Lower bounds from smaller clusters, for charges (−1, −1, +2, +1) of masses (2, 2, 1.5, 1)

Four point charges move in continuous three-dimensional space, with H = Σ pᵢ²/2mᵢ + Σᵢ<ⱼ qᵢqⱼ/rᵢⱼ and ħ = 1. Particles 1 to 4 have charges −1, −1, +2, +1 and masses 2, 2, 1.5, 1. E is the bottom of the spectrum, at zero total momentum, with identical particles symmetric in space. Labels such as 13 name groups of particles. Bound E by splitting H.

Bounds are rounded outwards (lower ones down, upper ones up). Gaps, and percentages of them, come from the printed numbers.

If H is split into pieces, E is at least the sum of their ground energies. An attraction −g/r with kinetic energy νk²/2, where the momentum k is conjugate to the separation, has the ground energy −g²/(2ν). An isolated pair has ν = 1/mᵢ + 1/mⱼ:
attracting pairs | g | ν | energy alone
13, 23 | 2 | 7/6 | −12/7
14, 24 | 1 | 1.5 | −1/3

Drop the repulsions (12, 34) and divide each particle's kinetic energy equally among its attractions. Rounded down, the pairs get ν₁₃ = ν₂₃ = 7/12; ν₁₄ = ν₂₄ = 0.75, so E ≥ −½[2 × 4/(7/12) + 2 × 1/0.75] ≥ −8.1905. Better, particle 1 gives all to 13; 2 gives all to 23; 3 gives 0.5 to 13 and 0.5 to 23; 4 gives 0.5 to 14 and 0.5 to 24. Then ν₁₃ = ν₂₃ = 5/6; ν₁₄ = ν₂₄ = 0.5, and E ≥ −½[2 × 4/(5/6) + 2 × 1/0.5] = −6.8000.

At zero total momentum p₁ can be eliminated, and any combination Σcₙpₙ with cⱼ − cᵢ = 1 (and c₁ = 0) is conjugate to the separation of i and j. A semidefinite program picks
k₁₃ = 0.661p₂ + p₃ + 0.461p₄, ν₁₃ = 1.016
k₁₄ = 0.263p₂ + 0.183p₃ + p₄, ν₁₄ = 0.805
k₂₃ = −0.661p₂ + 0.339p₃ − 0.2p₄, ν₂₃ = 1.016
k₂₄ = −0.263p₂ − 0.08p₃ + 0.737p₄, ν₂₄ = 0.805
To three decimals, Σνk² is 0.999p₂² + 1.165p₃² + 1.499p₄² + 0.999p₂·p₃ + 0.999p₂·p₄ + 0.999p₃·p₄, and twice the kinetic energy is p₂² + 1.167p₃² + 1.5p₄² + p₂·p₃ + p₂·p₄ + p₃·p₄. Unrounded, the latter minus the former is positive semidefinite. So E ≥ −½[2 × 4/1.016 + 2 × 1/0.805] ≥ −5.1793.

A triple can also keep part of a repulsion. Each takes a positive part of the kinetic form, which fixes its three ν (rounded here, with their shares of the isolated values; the rest of each is spent in triples that lack that pair). Its energy is at least inf (hφ)/φ for its Hamiltonian h and any φ > 0 (Barta). Here log φ is a polynomial of 255 terms in compactified distances, and Bernstein expansions verify the infimum. With optimized shares:
134 (and likewise 234): potential −0.64/r₁₃ − 1/r₁₄ + 1/r₃₄, with ν₁₃ = 0.4091 (35%), ν₁₄ = 0.9988 (67%), ν₃₄ = 0.2940 (18%). Its pair 13 alone would have −0.5006, and the triple is above −0.50464.
123: potential −1.36/r₁₃ − 1.36/r₂₃ + 1/r₁₂, with ν₁₃ = 0.7478 (64%), ν₂₃ = 0.7478 (64%), ν₁₂ = 0.4143 (41%). Its pair 13 alone would have −1.237, and the triple is above −1.58597.
No attraction goes to 124. So E ≥ −2 × 0.50464 − 1.58597 ≥ −2.5953.

From above, the separately calculated fragments 123 + 4 give E ≤ −2.5461, which 200 correlated Gaussians don't improve. Relative to that energy:
pieces | E ≥ | gap | seconds
pairs, equal shares | −8.1905 | 222% | –
pairs, tuned shares | −6.8000 | 167% | –
pairs, mixed momenta | −5.1793 | 103% | 0.03
triples | −2.5953 | 1.9% | 45
Thus −2.5953 ≤ E ≤ −2.5461, from the row for triples. Triples close 98% of the gap that pairs leave.

The rest is uncertified. The triples' own trial energies add up to −2.5828, so up to about 25% of their gap comes from bounding them, and the rest from the splitting. With the repulsions dropped, the best triples would give about −5.05. The last column is the loss, relative to |E|, of the best splitting without that triple and its copies.
triple | loss without it
134 (×2) | 47%
123 | 46%